Slowest relaxation of a stirred mixture of 4 species

N particles react by
2A ⇌ A + C, k = 2 forward, 4 back
2A ⇌ C + D, k = 1 forward, 4 back
A + B ⇌ 2B, k = 3 forward, 2 back
A + B ⇌ B + D, k = 1 forward, 2 back
A + D ⇌ B + D, k = 6 forward, 4 back
A + D ⇌ 2C, k = 1 forward, 2 back
B + D ⇌ 2C, k = 1 forward, 3 back
at rates k·nn′/N, or k·n(n − 1)/N for like reactants. Bound the master equation's least nonzero decay rate Δ, over all compositions, as N → ∞.

All bounds are rounded outwards (lower ones down, upper ones up). The percentage width comes from the printed bounds.

Write dp/dt = −Hp/N. Detailed balance holds at A:B:C:D = 2:3:1:1, so H is similar to a sum of positive terms hᵢⱼ, one for each pair of particles. Two particles: H = [[6,−4,−4], [−4,4,0], [−2,0,4]] on AA,AC,CD; H = [[4,0,−4,−2,0], [0,7,0,−4,−4], [−3,0,4,0,0], [−1,−6,0,7,−6], [0,−1,0,−1,10]] on AB,AD,BB,BD,CC; and H = 0 on any other pair. So a pair term has norm at most 12.165.

Upper bounds. The fractions obey a′ = −4a² − 4ab + 4ac − 7ad + 2b² + 6bd + 2c² + 8cd, b′ = 3ab + 6ad − 2b² − 5bd + 3c², c′ = 3a² − 4ac + 2ad + 2bd − 10c² − 4cd, d′ = a² + ab − ad − 3bd + 5c² − 4cd. Near an equilibrium, linear observables are eigenfunctions up to an error of order 1/√N, so each nonzero eigenvalue x of the linearized dynamics is at least Δ. Among the species present, its matrix is minus the Jacobian. For absent species it is instead minus the rate matrix of one such particle in that background, which counts as lost when a reaction leaves two of them. For example, by composition A:B:C:D,
0:0:0:1 has [[7,−4,0,0], [−6,7,0,0], [0,0,4,0], [0,0,0,0]], x(x − 4)(x² − 14x + 25) = 0, so Δ ≤ 7 − 2√6 ≤ 2.102.
2:3:1:1 has [[31,−10,−20,−12], [−15,11,−6,3], [−10,−2,32,−6], [−6,1,−6,15]]/7, x(49x³ − 623x² + 2322x − 2340) = 0, so Δ ≤ 1.6274.

Lower bounds. H² sums products of pair terms that coincide (≥ 0), share one particle (T) or are disjoint (R ≥ 0). If T + tR ≥ κH for n particles and some fixed t, averaging over the n-subsets of N particles gives T + tR(n − 3)/(N − 3) ≥ κH(N − 2)/(n − 2). For large N the left side is at most H², so Δ ≥ κ/(n − 2).

Lower bounds on Δ as n grows. Knabe's version uses only the n-particle gap ε and the pair term's norm, and the other columns are κ/(n − 2):
n | largest matrix | gap ε of H ≥ | Knabe (ε − 12.165)/(n − 2) | t = 0 | t = 1 | t = 100 | seconds
3 | 19 | 1.562 | none | fails (≈ −7.2) | fails (≈ −7.2) | fails (≈ −7.2) | 0.03
4 | 34 | 3.512 | none | fails (≈ −3.7) | fails (≈ −2.1) | 0.727 | 0.03
5 | 55 | 5.314 | none | fails (≈ −2.0) | fails (≈ −0.19) | 1.48 | 0.03
7 | 119 | 8.846 | none | fails (≈ −0.56) | 0.746 | 1.607 | 0.07
10 | 285 | 13.89 | 0.215 | 0.262 | 1.14 | 1.6177 | 0.3

So 1.6177 ≤ Δ ≤ 1.6274, a width of 0.60% of the upper bound. A worst state (uncertified) at n = 10, t = 100 has mean composition 26:42:13:19%, against 29:43:14:14% for the best equilibrium above.